Bose–Bose mixture on the lattice of corner-sharing octahedra at filling 1/4 + 1/4

Each site of the infinite lattice of corner-sharing octahedra (the anion sites of a cubic perovskite) holds any number of bosons a and b, with n = n_a + n_b. A site has 8 neighbours.
H = −Σ_⟨ij⟩ K_ij + Σ u_i, with K_ij = a_i†a_j + b_i†b_j + h.c. and u = (5/2)n_a(n_a − 1) + (5/2)n_b(n_b − 1) + (15/2)n_a n_b.
Bound e, the lowest energy per site at mean density ⟨n_a⟩ = 1/4 and ⟨n_b⟩ = 1/4.

Bounds and percentage ranges are rounded outwards (lower ends down, upper ends up). Gaps and other percentages come from the printed numbers.

Anderson's bound writes H as a sum of overlapping cluster Hamiltonians h, each at least its lowest level. A chemical potential handles the density: replacing u by v = u + 6n shifts e by 3. Each h conserves N = Σ n, so small N can be diagonalized (levels at or near the minimum are rounded down, to certified floors). For the tail of large N, h is bounded by a sum of one-site floors, since ±K_ij ≤ n_i + n_j, and minimizing over the composition gives u ≥ (5/2)n² − (5/2)n.
A bond has h = −K₁₂ + (1/8)(v₁ + v₂). On |a, b⟩, |ab, 0⟩ (symmetrized) it is [3/2, −2; −2, 39/16]. For N = 0…2 the lowest levels, with their (N_a, N_b), are 0, −0.2501 (1, 0), −0.212 (2, 0). For whole n the floor is 0.3125n² − 0.5625n ≥ 0.3n − 0.55 on each end, so h ≥ 0.3N − 1.1, which is at least −0.2 from N = 3 on. So e ≥ −3 + 4 × (−0.2501) ≥ −4.001.

For the star of bonds around a site, let h be 0.54u + 3.09n at the centre, plus the mean of 0.46u + 3.08n − 4K over its 8 neighbours. For N = 0…8 the lowest levels, with their (N_a, N_b), are 0, −0.219 (1, 0), −0.372 (2, 0), −0.468 (3, 0), −0.5147 (4, 0), −0.5149 (5, 0), −0.471 (6, 0), −0.386 (7, 0), −0.26 (8, 0), and none is below −0.094 from there to N = 16. For whole n the floor is 1.35n² − 2.26n ≥ 0.2n − 1.11 on the centre and 0.14375n² − 0.25875n ≥ 0.2n − 0.3425 on each of 8 tips, so h ≥ 0.2N − 3.85, which is at least −0.45 from N = 17 on. The stars add up to H with u replaced by u + 6.17n, so e ≥ −3.085 − 0.5149 ≥ −3.600.

Trial states bound e from above. The best Gutzwiller product of one-site states that was found without phase separation has probabilities P(0), P(1), … ≈ 0.569, 0.367, 0.060, 0.004, <0.001, … with |⟨a⟩| = 0.49 and |⟨b⟩| = 0.49. From its unrounded amplitudes, on-site energy 0.4434 and hopping −3.8619 give e ≤ −3.418. Products of clusters of 2 sites, holding 1/8 of the bonds, give −3.420. Those of 3 sites, holding 1/4 of the bonds, give −3.422. Separating the species, each at density 1/2, in a cluster product, gives 1/2 × (−3.510) + 1/2 × (−3.510), or e ≤ −3.510.

In the table, a cluster's bonds first have equal weights within a class, each with its share of its ends. Then each u, n_a, n_b and bond gets its own weight. The chemical potential is optimized for every entry. Sectors up to the listed N are certified one by one, on symmetric states, which hold the lowest level by Perron–Frobenius. Gaps from the reweighted bounds to −3.510 are relative to T = 3.90, the size of the hopping energy in the phase-separated state.
clusters | sites | N ≤ | states in the largest sector | e ≥ (equal) | e ≥ (reweighted) | gap | seconds
bonds | 2 | 18 | 50 | −4.001 | −4.001 | 13% | 0.7
pairs of adjacent bonds | 3 | 5 | 32 | −3.763 | −3.763 | 6.5% | 0.1
triangles | 3 | 5 | 12 | −3.758 | −3.758 | 6.4% | 0.05
two triangles on one bond | 4 | 6 | 118 | −3.738 | −3.737 | 5.8% | 0.4
stars | 9 | 16 | 41686 | −3.601 | −3.600 | 2.3% | 74

For the stars, leaving the weights of n or of u unoptimized gives −3.600 or −3.601. With all weights free, also making equivalent sites agree on every P(n) up to n = 4 adds nothing visible. At the reweighted optimum (−3.600) the 9-site cluster has N = 4 and 5 with weights 0.50 and 0.50. Thus −3.600 ≤ e ≤ −3.510, and the Gutzwiller bound is too high by 2.3% to 4.7% of T.

With the hopping scaled by s, using reweighted two triangles on one bond:
s | e ≥ | Gutzwiller e ≤
1/4 | −0.828 | −0.664
1/2 | −1.775 | −1.529
3/4 | −2.751 | −2.460
5/4 | −4.728 | −4.389
3/2 | −5.722 | −5.367
2 | −7.714 | −7.338
As e is concave in s, the true hopping energy at s = 1 is at least (−7.714 + 3.51)/1 = −4.204 and at most (−3.51 + 0.828)/0.75 = −3.576.